Moment hierarchy for the spin-1/2 Heisenberg model on a six-coordinated tetragonal net, J = (0.4, 1, 0.5)

Spins 1/2 sit on an infinite six-coordinated tetragonal net. Its 3D cell has eight sites (A1 to A8), and A7(0,0,−1) is A7 shifted by (0,0,−1) cells. Each cell's 24 bonds form three symmetry classes:
class 1, J₁ = 0.4: A1–A2, A1–A3, A2–A7(0,0,−1), A3–A7, A4–A6(0,−1,−1), A4–A8(−1,0,1), A5–A6(1,0,0), A5–A8(0,1,1) (making chains)
class 2, J₂ = 1: A1–A6, A1–A6(0,0,−1), A2–A4, A2–A4(0,0,−1), A3–A5, A3–A5(0,0,−1), A7–A8, A7–A8(0,0,1) (making chains)
class 3, J₃ = 0.5: A1–A4, A1–A4(0,1,0), A2–A8, A2–A8(−1,0,0), A3–A6, A3–A6(1,0,−1), A5–A7, A5–A7(0,1,1) (making chains)
H = Σ J Sᵢ·Sⱼ counts each bond once, with ħ = 1. Bound the ground-state energy per site, e.

Bounds and proved ranges are rounded outwards (lower ends down, upper ends up). Gaps and percentages come from the printed numbers.

Let c₁, c₂, c₃ be the means of ⟨S·S⟩ over each class. Then e = 0.4 c₁ + c₂ + 0.5 c₃. Squares give a first bound. Their four-spin terms cancel by S×S = iS, and an unbonded pair is given its extreme S·S.
Let S be A1's spin, and L₁ the sum over A2, A3, L₂ the sum over A6, A6(0,0,−1) and L₃ the sum over A4, A4(0,1,0). For U = −2.32 S − 0.15 L₁ − 0.5 L₂ − 0.2 L₃ + iS×(0.29 L₁ + L₂ + 0.4 L₃) and V = 1.16 + S·(0.29 L₁ + L₂ + 0.4 L₃),
  0 ≤ U†·U + V² = 5.3824 + 2.5433 S·L₁ + 7.28 S·L₂ + 3.392 S·L₃ + 0.085575 L₁² + 0.585 L₁·L₂ + 0.234 L₁·L₃ + L₂² + 0.8 L₂·L₃ + 0.16 L₃².
On average S·L₁ = 2c₁, S·L₂ = 2c₂, S·L₃ = 2c₃, L₁² ≤ 2, L₁·L₂ ≤ 0.75 + c₃, L₁·L₃ ≤ 0.75 + c₂, L₂² ≤ 2, L₂·L₃ ≤ 0.75 + c₁ and L₃² ≤ 2, so 5.8866 c₁ + 14.794 c₂ + 7.369 c₃ ≥ −9.0878.
Multiplying by 0.06759 gives e ≥ −0.61425 + R, with the remainder R = 0.00213 c₁ + 0.00008 c₂ + 0.00193 c₃ (rounded away from zero). Since c₁ ≥ −3/4, c₂ ≥ −3/4 and c₃ ≥ −3/4, R ≥ −0.00311. So e ≥ −0.6174.

Any state bounds e from above. These repeat a unit along the given cell vectors, perhaps with commuting or disjoint gates on top, so that interval arithmetic can evaluate them on the infinite lattice.
optimized unit | repeated by | e ≤
24 unentangled spins | (1,0,0) (0,3,1) (0,0,1) | −0.2809
eight spins with 24 commuting gates exp(−iθSᶻSᶻ), one a bond, in local axes | (1,0,0) (0,1,0) (0,0,1) | −0.4183
two 12-site clusters | (1,1,0) (1,0,−2) (1,−1,−1) | −0.4185
one 16-site cluster joined by four 4-site gates | (1,0,0) (0,1,0) (0,0,2) | −0.4469

The matrix ⟨P†Q⟩ over any list of operators is positive semidefinite in every state. A ground state averaged over symmetries keeps its energy, so entries can be equated under translations and 8 point operations, and many vanish or coincide by spin symmetries and time reversal. Optimizing over the remaining entries, or moments, is a semidefinite program, whose dual certificate is verified in interval arithmetic. The list is centred on A1, with 1 included, and reach is the sum of an operator's sites' distances from the centre, in bonds. For example, with A1, A2, A6 as sites 0 to 2, the matrix's real part, summed over components, includes
P \ Q | S₀ | S₁ | S₂ | iS₀×S₁ | iS₀×S₂
S₀ | 3/4 | c₁ | c₂ | −c₁ | −c₂
S₁ | c₁ | 3/4 | ⟨S₁·S₂⟩ | c₁ | 0
S₂ | c₂ | ⟨S₁·S₂⟩ | 3/4 | 0 | c₂
iS₀×S₁ | −c₁ | c₁ | 0 | 3/8 − (1/2)c₁ | (1/2)⟨S₁·S₂⟩
iS₀×S₂ | −c₂ | 0 | c₂ | (1/2)⟨S₁·S₂⟩ | 3/8 − (1/2)c₂

rung | operators added (how many) | moments | e ≥ | relative gap to −0.4469 | uncertified c₁, c₂, c₃ | seconds
1 | Sᵢ to reach 1 (7) | 15 | −0.8438 | 89% | 0.23, −0.69, −0.49 | <0.1
2 | Sᵢ to reach 2 (31) | 95 | −0.8438 | 89% | 0.23, −0.69, −0.49 | <0.1
3 | Sᵢ·Sⱼ on bonds to reach 2 (9) | 110 | −0.6356 | 42% | −0.04, −0.53, −0.18 | <0.1
4 | Sᵢ×Sⱼ on bonds to reach 2 (9) | 140 | −0.5305 | 19% | −0.03, −0.46, −0.12 | <0.1
5 | rank-2 SᵢSⱼ on bonds to reach 2 (9) | 140 | −0.5305 | 19% | −0.03, −0.46, −0.12 | <0.1
6 | products of spins two steps apart to reach 2 (108) | 1037 | −0.5224 | 17% | −0.03, −0.45, −0.12 | 0.4
7 | three-spin products to reach 2 (60) | 1037 | −0.5188 | 16% | −0.03, −0.45, −0.11 | 0.7
8 | Sᵢ·Sⱼ on bonds to reach 3 (33); Sᵢ×Sⱼ on bonds to reach 4 (55); rank-2 SᵢSⱼ on bonds to reach 3 (33); three-spin products to reach 3 (156) | 3991 | −0.4934 | 10% | −0.003, −0.43, −0.12 | 23
Rank 2 is the symmetric traceless part of the tensor product, and pairs two steps apart get all three products. Three-spin products live on connected triples, as Sᵢ(Sⱼ·Sₖ) and Sᵢ·(Sⱼ×Sₖ). The levels of a two-arm star require 2c₂ ≥ −1, but rungs 1, 2 and 3 have −1.38, −1.38 and −1.06. Rung 4 has −0.92.

Starting from rung 7's −0.5188, each group of operators is either dropped or extended by one shell, and the extensions' gains were used to choose rung 8:
operators | e ≥ if dropped | next reach (how many) | moments | e ≥ if extended
Sᵢ | −0.5201 | not run | – | –
Sᵢ·Sⱼ on bonds | −0.5188 | 3 (33) | 1627 | −0.5177
Sᵢ×Sⱼ on bonds | −0.5193 | 3 (33) | 2201 | −0.5041
rank-2 SᵢSⱼ on bonds | −0.5188 | 3 (33) | 2759 | −0.5188
products of spins two steps apart | −0.5264 | not run | – | –
three-spin products | −0.5224 | 3 (156) | 2759 | −0.4973
Dropping products of spins two steps apart costs most, 0.0076 or 11% of that rung's gap. Of the extensions that were run, that of three-spin products gains most, 0.0215 or 30% of that rung's gap. Adding Sᵢ·Sⱼ on bonds gained 0.2082 at first, but none of that is lost by dropping them now.

Rung 8 raises the −0.6174 worked out above to −0.4934, with a separate certificate that isn't printed. So −0.4934 ≤ e ≤ −0.4469, which is 0.1660 to 0.2125 below the unentangled state's −0.2809. Minimizing and maximizing a mean under rung 7 and e ≤ −0.4469 bounds it too.
symmetry-averaged mean | rung 8, uncertified | best trial state | proved range
c₁ | −0.003 | 0.113 | −0.301 to 0.218
c₂ | −0.434 | −0.414 | −0.481 to −0.261
c₃ | −0.116 | −0.156 | −0.377 to 0.164
S·S on A1–A5(−1,0,0) (2 steps) | −0.017 | not run | −0.287 to 0.193
S·S on A1–A7 (2 steps) | −0.007 | not run | −0.336 to 0.242
S·S on A1–A7(−1,0,0) (3 steps) | −0.107 | not run | ≥ −0.505
S·S on A1–A7(0,1,0) (3 steps) | 0.129 | not run | not run
S·S on A1–A4(1,0,0) (4 steps) | 0.010 | not run | not run

At other values of J₃, rung 7 and a state with commuting gates, its repeating unit and angles chosen afresh for each row, give these bounds, beside the rung's uncertified means:
J₃ | e ≥ | e ≤ | relative gap | c₁ | c₂ | c₃ | S·S on A1–A5(−1,0,0)
−0.1 | −0.5449 | −0.4923 | 11% | −0.22 | −0.44 | 0.16 | 0.17
0.1 | −0.5162 | −0.4571 | 13% | −0.18 | −0.46 | 0.11 | 0.12
0.3 | −0.5060 | −0.4251 | 19% | −0.10 | −0.46 | −0.01 | 0.04
0.7 | −0.5514 | −0.4750 | 16% | 0.03 | −0.41 | −0.22 | −0.05
0.9 | −0.6047 | −0.5308 | 14% | 0.10 | −0.36 | −0.31 | −0.11
1.3 | −0.7498 | −0.6631 | 13% | 0.12 | −0.28 | −0.40 | −0.14